CH₃ torsion in methylcyclopropane: the A–E splitting

The CH₃ group of methylcyclopropane (SMILES CC1CC1) turns about its C–C bond. In cm⁻¹, on 2π-periodic functions,

H = −5.78 d²/dφ² + V, V = 1005(1 − cos 3φ)/2 + 3(1 − cos 6φ)/2.

V was fitted to MP2/def2-TZVP energies along a relaxed scan, and F = 5.78 comes from the reduced moment of inertia; the rounded numbers define H.

H mixes the waves exp(imφ) only within a class of m modulo 3. Let E_A and E_E be the lowest levels for m ≡ 0 and m ≡ 1, and bound δ = E_E − E_A. All claims are about this model, not about experiment.

Bounds, including derived ones, are rounded outwards (lower ones down, upper ones up). Widths, ratios and the difference of two Ritz values come from the printed numbers.

With c = cos 3φ, V = 505.5 − 502.5c − 3c² ≥ 0. The positive function exp(bc) has local energy Hψ/ψ = V + 52.02(bc − b²(1 − c²)). At b = 2.1 that is 276.0918 − 393.258c + 226.4082c², least at c = 0.868, so by Barta's inequality both levels are at least 105.32.

In plane waves the diagonal is 5.78m² + 504, and m is coupled to m ± 3 by −251.25 and to m ± 6 by −0.75. For E_E keep the 5 waves m = −5, −2, 1, 4, 7, whose diagonal entries are 648.5, 527.12, 509.78, 596.48, 787.22. The lowest eigenvector of this block is about (0.269, 0.562, 0.638, 0.423, 0.160), and gives E_E ≤ 121.3.

Since V ≥ 0 and E_E ≤ 121.3, on the omitted waves H − E_E is at least the diagonal matrix 5.78m² − 121.3, which is 248.62 at m = −8, 456.7 at m = 10, 578.08 at m = −11 and 855.52 at m = 13, and larger beyond. Eliminating them (a Schur complement) therefore takes at most Σₘ H_am H_mb/(5.78m² − 121.3) from the block, as a matrix in a and b. The corners lose 251.25²/248.62 + 0.75²/578.08 = 253.91 at m = −5 and 251.25²/456.7 + 0.75²/855.52 = 138.22 at m = 7; the off-diagonal entries beside them lose 0.758 and 0.413, and the diagonal loses 0.00226 at m = −2 and 0.00123 at m = 4. With 84.2 subtracted from its diagonal, the lowered block has the positive pivots 310.4, 238.3, 159.4, 113.8, 2.8. So E_E ≥ 84.2.

Keeping more waves of least |m| in each class gives (fewer than 3 do not bound δ, and are left out):

waves | E_A | E_E | δ | width/final δ | time
3 | [−1337, 174] | ≤ 177.8 | no bound | – | 8 ms
5 | [97.4, 119.6] | [84.2, 121.3] | [−36, 24] | 1200000 | 10 ms
7 | [111.13, 112.11] | [110.8, 112.4] | [−1.4, 1.3] | 55000 | 30 ms
9 | [111.535, 111.563] | [111.527, 111.579] | [−0.036, 0.044] | 1600 | 40 ms
11 | [111.54355, 111.54399] | [111.54346, 111.54444] | [−0.0006, 0.0009] | 30 | 70 ms
13 | [111.5436487, 111.5436529] | [111.543696, 111.543708] | [4.3×10⁻⁵, 6.0×10⁻⁵] | 0.35 | 100 ms
15 | [111.543649424, 111.543649450] | [111.543698691, 111.543698766] | [4.924×10⁻⁵, 4.935×10⁻⁵] | 0.0022 | 100 ms
17 | [111.54364942770, 111.54364942781] | [111.54369870212, 111.54369870246] | [4.927431×10⁻⁵, 4.927476×10⁻⁵] | 9.1×10⁻⁶ | 200 ms

With 3 waves the omitted floor, 144.5 at |m| = 5, is not above the rounded upper bound 177.8, so E_E has no Schur bound. Barta's bound misses E_A by 6.2, or 130000 times δ, and the Schur bound overtakes it with 7 waves. The two levels' brackets separate with 13 waves. The difference of two Ritz values is no bound: with 11 waves it is 0.00045. For methylcyclopropane the splitting is 1.4772 to 1.4773 MHz, 8.52×10⁻⁶ of the free rotor's value 5.78 cm⁻¹.

Changing one thing at a time:

change | waves | E_A | δ | lower end/4.927431×10⁻⁵
CD₃ (F = 3.14) | 21 | [82.899, 82.900] | [8.007×10⁻⁸, 8.009×10⁻⁸] | 0.00162
CT₃ (F = 2.26) | 25 | [70.574, 70.575] | [1.036×10⁻⁹, 1.037×10⁻⁹] | 2.10×10⁻⁵
cos 6φ term dropped | 17 | [110.97, 110.98] | [5.03773×10⁻⁵, 5.03777×10⁻⁵] | 1.02
coefficient 1005 lowered to 850 | 17 | [102.38, 102.39] | [0.0001774, 0.0001775] | 3.60
coefficient 1005 raised to 1200 | 19 | [122.11, 122.12] | [1.109×10⁻⁵, 1.110×10⁻⁵] | 0.225

Without the term in cos 6φ H is Mathieu's operator with q = 1005/52.02 ≈ 19.3195. The deep-well formula 312.12·√(2/π)·q^(3/4)·exp(−4√q) gives 5.311×10⁻⁵, which is 1.05 times the certified 5.03773×10⁻⁵.

Gaps and ratios use the printed bounds unless stated. Intermediate decimals and uncertified values are each rounded from full precision. The final splitting is the row with 17 waves.